Seven quantum particles joined as a ring of seven: bounds from springs

Seven distinguishable particles of mass 1, except that number 7 has mass 4, move in the two-dimensional continuum at zero total momentum. They are bonded along 12, 17, 23, 34, 45, 56, 67, and H = Σpᵢ²/2mᵢ + Σ_bonds v(r), with ħ = 1. Bound the ground-state energy E for v = ln r and v = r⁶.

Bounds are rounded outwards (lower ones down, upper ones up), and the constants in their formulas in the safe direction. Percentages come from the printed numbers.

If the kinetic energy is at least Σap², with each p conjugate to its bond, then E is at least the sum of the lowest levels e(a) of ap² + v. The naive split divides each particle's 1/2m equally among its bonds. Any springs kr²/2 on the bonds give a split that wastes nothing: if their ground state has ⟨r²⟩ = D on a bond, then a = kD²/2 and p = Σₗ⟨rₗ·r⟩pₗ/⟨r²⟩ (optimized Hall–Post). In the tables D, a and e are rounded down in turn, and sums count each bond of a row. For k = 1 the normal modes' z = ω² solve (2z³ − 11z² + 16z − 5)(z³ − 7z² + 14z − 7) = 0, and are 0.429, 0.753, 1.76, 2.45, 3.31, 3.80, so Σω = ΣD ≈ 8.18.
bonds | naive a | D | a
12, 56 | 1/4 + 1/4 = 1/2 | 1.23839 | 0.76680
17, 67 | 1/4 + 1/16 = 5/16 | 0.97690 | 0.47716
23, 45 | 1/4 + 1/4 = 1/2 | 1.25003 | 0.78128
34 | 1/4 + 1/4 = 1/2 | 1.25179 | 0.78348

For v = ln r, scaling gives e(a) ≥ 0.526508 + (ln a)/2. The best springs obey k ∝ 1/D, solved by iteration (0.06 s) and rounded.
bond | naive e | e at k = 1 | tuned k | D | a | e
12 (×2) | 0.1799 | 0.3937 | 0.68 | 1.4749 | 0.7396 | 0.3756
17 (×2) | −0.0551 | 0.1565 | 1 | 1.0071 | 0.5071 | 0.1869
23 (×2) | 0.1799 | 0.4030 | 0.66 | 1.5293 | 0.7717 | 0.3969
34 | 0.1799 | 0.4045 | 0.65 | 1.5434 | 0.7741 | 0.3984
Summing over bonds gives E ≥ 0.7893 (naive), 2.3109 (k = 1) and 2.3172 (tuned k). Parabolas α + 0.988 kr²/2 that touch v lie above it, so envelope theory gives Σα + Σω ≤ −2.4411 + 7.0424 × √0.988, and E ≤ 4.5590. A Gaussian with variances sD has ⟨H⟩ ≤ 1.7606/s + 3.5 ln s + 1.4435, so E ≤ 2.5387 at s = 0.503. Write it as exp(−ρ²/4s). Any function of this hyperradius ρ sees at most −0.58687∇² + 7 ln ρ − 6.9539 in 12 dimensions, the operator that reproduces those terms, so E ≤ 2.4911.
Thus 2.3172 ≤ E ≤ 2.4911. Relative to ⟨T⟩ = 3.5, the three splits fall short by 49%, 5.1% and 5.0%, and the envelope misses by 59%. Tuning the springs closes 3% of the gap left at k = 1.

For v = r⁶, scaling gives e(a) ≥ 2.60938 a^(3/4). The best springs obey k ∝ D², solved by iteration (0.06 s) and rounded.
bond | naive e | e at k = 1 | tuned k | D | a | e
12 (×2) | 1.551 | 2.1382 | 1 | 1.25461 | 0.78702 | 2.1803
17 (×2) | 1.090 | 1.4980 | 0.76 | 1.09268 | 0.45370 | 1.4424
23 (×2) | 1.551 | 2.1684 | 1 | 1.25472 | 0.78716 | 2.1806
34 | 1.551 | 2.1729 | 1 | 1.25537 | 0.78797 | 2.1823
Summing over bonds gives E ≥ 9.935 (naive), 13.7821 (k = 1) and 13.7889 (tuned k). Parabolas α + 3.07 kr²/2 that touch v lie below it, so envelope theory gives Σα + Σω ≥ −4.630 + 7.934 × √3.07, and E ≥ 9.271. A Gaussian with variances sD has ⟨H⟩ ≤ 1.9838/s + 599.43 s³, so E ≤ 14.514 at s = 0.182. Functions of its hyperradius see at most −0.66127∇² + 0.22301 ρ⁶ in 12 dimensions, so E ≤ 14.270.
Thus 13.7889 ≤ E ≤ 14.270. Relative to the best upper bound, the three splits fall short by 30%, 3.4% and 3.4%, and the envelope misses by 35%. Tuning the springs closes 1% of the gap left at k = 1.